SU(4) electrons at fillings 1/3, 3/5 and 7/3 of bilayer graphene's N = 2 Landau level, above a metal gate

Electrons with four degenerate flavours on the infinite plane are confined to bilayer graphene's N = 2 Landau level, with ν particles per flux quantum. Lengths are in magnetic lengths ℓ, and energies in e²/ℓ. A metal plane at distance 0.8 gives each charge an opposite image. The pair potential is v(r) = 1/r − 1/√(r² + 2.56), with transform v̂(k) = 2π(1 − exp(−1.6k))/k. The level's form factor is F = 1 − (1/2)x + (1/16)x², with x = k². We bound ε, the least interaction energy per particle less the uniform mean field, over all flavour states, in this projected model.

Bounds are rounded outwards: lower ones and their terms down, and upper ones (the trial states' energies) up. Gaps and percentages come from the printed numbers.

The guiding centres Rⱼ have a structure factor s = ⟨|Σⱼ exp(ik·Rⱼ)|²⟩/N ≥ 0, averaged over angles and without the mean density's peak. Write x = k² and [f] = ∫s f exp(−x/2) dx. A particle has on average aₘ = 2ν − 2(−1)ᵐ + [Lₘ] ≥ 0 partners of relative angular momentum m, with Laguerre's Lₘ(x). Swapping a pair's flavours gives −(−1)ᵐ, so the SU(4) generators' structure factor, also nonnegative, has moments [Lₘ]′ = 15/2 − (5/4)aₘ for even m and −15/2 + (3/4)aₘ for odd m. Pairs of holes can't be negative in number either, so aₘ ≥ 20 − 40/ν for odd m and 12 − 24/ν for even m. With U = (1 − (1/2)x + (1/16)x²)² v̂/(4π), ε = ε₀ + [U]/2, where ε₀ = −½∫U exp(−x/2) dx = −0.18001, rounded down. Since s ≥ 0, any W ≤ U has [W] ≤ [U], and any Y ≥ 0 has [Y] ≥ 0. A certificate is a W whose moment the constraints bound from below. Interval arithmetic proves each inequality for all x > 0.

ν = 1/3.
W = 0.0908575L₀ + 0.04716L₁ + 0.03057L₂ + 0.01172L₄ + 0.00091L₅ = 0.1812175 − 0.15973x + 0.10999x²/2 − 0.05598x³/6 + 0.01627x⁴/24 − 0.00091x⁵/120 ≤ U
Y = 0.00001L₀ ≥ 0

x | 0.5 | 1 | 2.4 | 2.6 | 4 | 7.6 | 9.4 | 15
U | 0.2808 | 0.1263 | 0.0076 | 0.0043 | 0 | 0.1176 | 0.5377 | 7.368
W | 0.1140 | 0.0678 | 0.0075 | 0.0038 | −0.0091 | 0.1175 | 0.5260 | 7.231
Y | 0.00001 | 0.00001 | 0.00001 | 0.00001 | 0.00001 | 0.00001 | 0.00001 | 0.00001

So [W] − [Y]′ = 0.17008 − 0.362435ν + 0.09087a₀ + 0.04716a₁ + 0.03057a₂ + 0.01172a₄ + 0.00091a₅, and ε ≥ −0.18001 + 0.02463 = −0.15538.

ν = 3/5.
W = −0.00000375L₀ + 0.00187375L₂ − 0.00000075L₃ + 0.00167375L₄ − 0.00000075L₅ + 0.002002L₆ + 0.00066825L₇ = 0.0062125 − 0.02712625x + 0.05596975x²/2 − 0.0701155x³/6 + 0.05508875x⁴/24 − 0.0260445x⁵/120 + 0.00667975x⁶/720 − 0.00066825x⁷/5040 ≤ U
Y = 0.000003L₀ + 0.000001L₂ − 0.000001L₃ + 0.000001L₄ − 0.000001L₅ − 0.000001L₇ = 0.000002 + 0.000009x − 0.000027x²/2 + 0.000042x³/6 − 0.000039x⁴/24 + 0.000022x⁵/120 − 0.000007x⁶/720 + 0.000001x⁷/5040 ≥ 0

x | 0.5 | 1 | 2.1 | 3.2 | 5.4 | 6.4 | 10 | 15
U | 0.2808 | 0.1263 | 0.0158 | 0.0004 | 0.0032 | 0.0252 | 0.7954 | 7.368
W | −0.0017 | −0.0025 | 0.0010 | 0.0004 | 0.0031 | 0.0153 | 0.0490 | 0.8675
Y | 4×10⁻⁶ | 3×10⁻⁶ | 1×10⁻⁶ | 3×10⁻⁶ | 5×10⁻⁶ | 3×10⁻⁶ | 0.0001 | 0.0008

So [W] − [Y]′ = 0.009698 − 0.012425ν + 0.001875a₂ + 0.001675a₄ + 0.002002a₆ + 0.000669a₇, and ε ≥ −0.18001 + 0.00112 = −0.17889.

ν = 7/3. No short certificate was found that gains much.

Upper bounds come from Hartree–Fock states with full flavours and one partly filled. Uniform occupation f of a flavour gives its particles fε₀. Each crystal starts as named and is iterated towards self-consistency, which changes its pattern where marked. One crystal that converged poorly is left out.

State | ν = 1/3 | ν = 3/5 | ν = 7/3
uniform occupation | −0.0600 | −0.1080 | −0.1628
stripes | −0.1174 (period 4.3) | −0.1443 (period 4.1) | −0.1710 (period 4.3)
triangular Wigner crystal | −0.1320 | −0.1512 (of holes) | −0.1731
triangular crystal of 2-particle bubbles | −0.1063 | −0.1412 (of holes) | −0.1694
triangular crystal of 3-particle bubbles | −0.0764 | −0.1275 (of holes) | −0.1652
triangular crystal of 4-particle bubbles | −0.1226 (relaxed to another pattern) | – | −0.1718 (relaxed to another pattern)

Optimized lower bounds follow, first from the pair constraints up to a given m, and last with one group of them left out.

Constraints | ν = 1/3 | ν = 3/5 | ν = 7/3 | Time
s ≥ 0 alone | −0.1801 | −0.1801 | −0.1801 | –
m ≤ 1 | −0.1793 | −0.1801 | −0.1801 | 0.04 s
m ≤ 3 | −0.1687 | −0.1801 | −0.1801 | 0.08 s
m ≤ 5 | −0.1554 | −0.1801 | −0.1801 | 0.08 s
m ≤ 7 | −0.1554 | −0.1789 | −0.1801 | 0.1 s
m ≤ 11 | −0.1552 | −0.1789 | −0.1801 | 0.2 s
m ≤ 15 | −0.1547 | −0.1789 | −0.1801 | 0.2 s
m ≤ 19 | −0.1547 | −0.1789 | −0.1801 | 0.3 s
m ≤ 19 without aₘ ≥ 0 | −0.1801 | −0.1801 | −0.1801 | –
m ≤ 19 without the flavour channel | −0.1547 | −0.1789 | −0.1801 | –
m ≤ 19 without hole pairs | – | – | −0.1801 | –

With gaps relative to the best trial energy:
At ν = 1/3, −0.1547 ≤ ε ≤ −0.1320 (17%); at maximal polarization, the pair constraints of the one partly filled flavour give ε ≥ −0.1532.
At ν = 3/5, −0.17889 ≤ ε ≤ −0.1512 (18%); at maximal polarization, the pair constraints of the one partly filled flavour give ε ≥ −0.1705.
At ν = 7/3, −0.1801 ≤ ε ≤ −0.1731 (4.0%); at maximal polarization, the pair constraints of the one partly filled flavour give ε ≥ −0.1762.

The first amplitudes at the relaxations' optima are uncertified, and 0 means under 0.0005. They're left out for ν = 7/3.

m | 0 | 1 | 2 | 3 | 4 | 5 | 6 | 7
pseudopotential Vₘ | 0.249 | 0.156 | 0.107 | 0.0528 | 0.0484 | 0.0260 | 0.0175 | 0.0128
ν = 1/3: aₘ with pair constraints | 0 | 0 | 0 | 1.16 | 0 | 0 | 5.52 | 0
in the best trial state | 0 | 0.28 | 0 | 1.40 | 0 | 2.08 | 0 | 1.52
ν = 3/5: aₘ with pair constraints | 0.30 | 0.31 | 0 | 4.80 | 0 | 2.44 | 0 | 0
in the best trial state | 0 | 1.72 | 0 | 2.67 | 0 | 2.74 | 0 | 2.19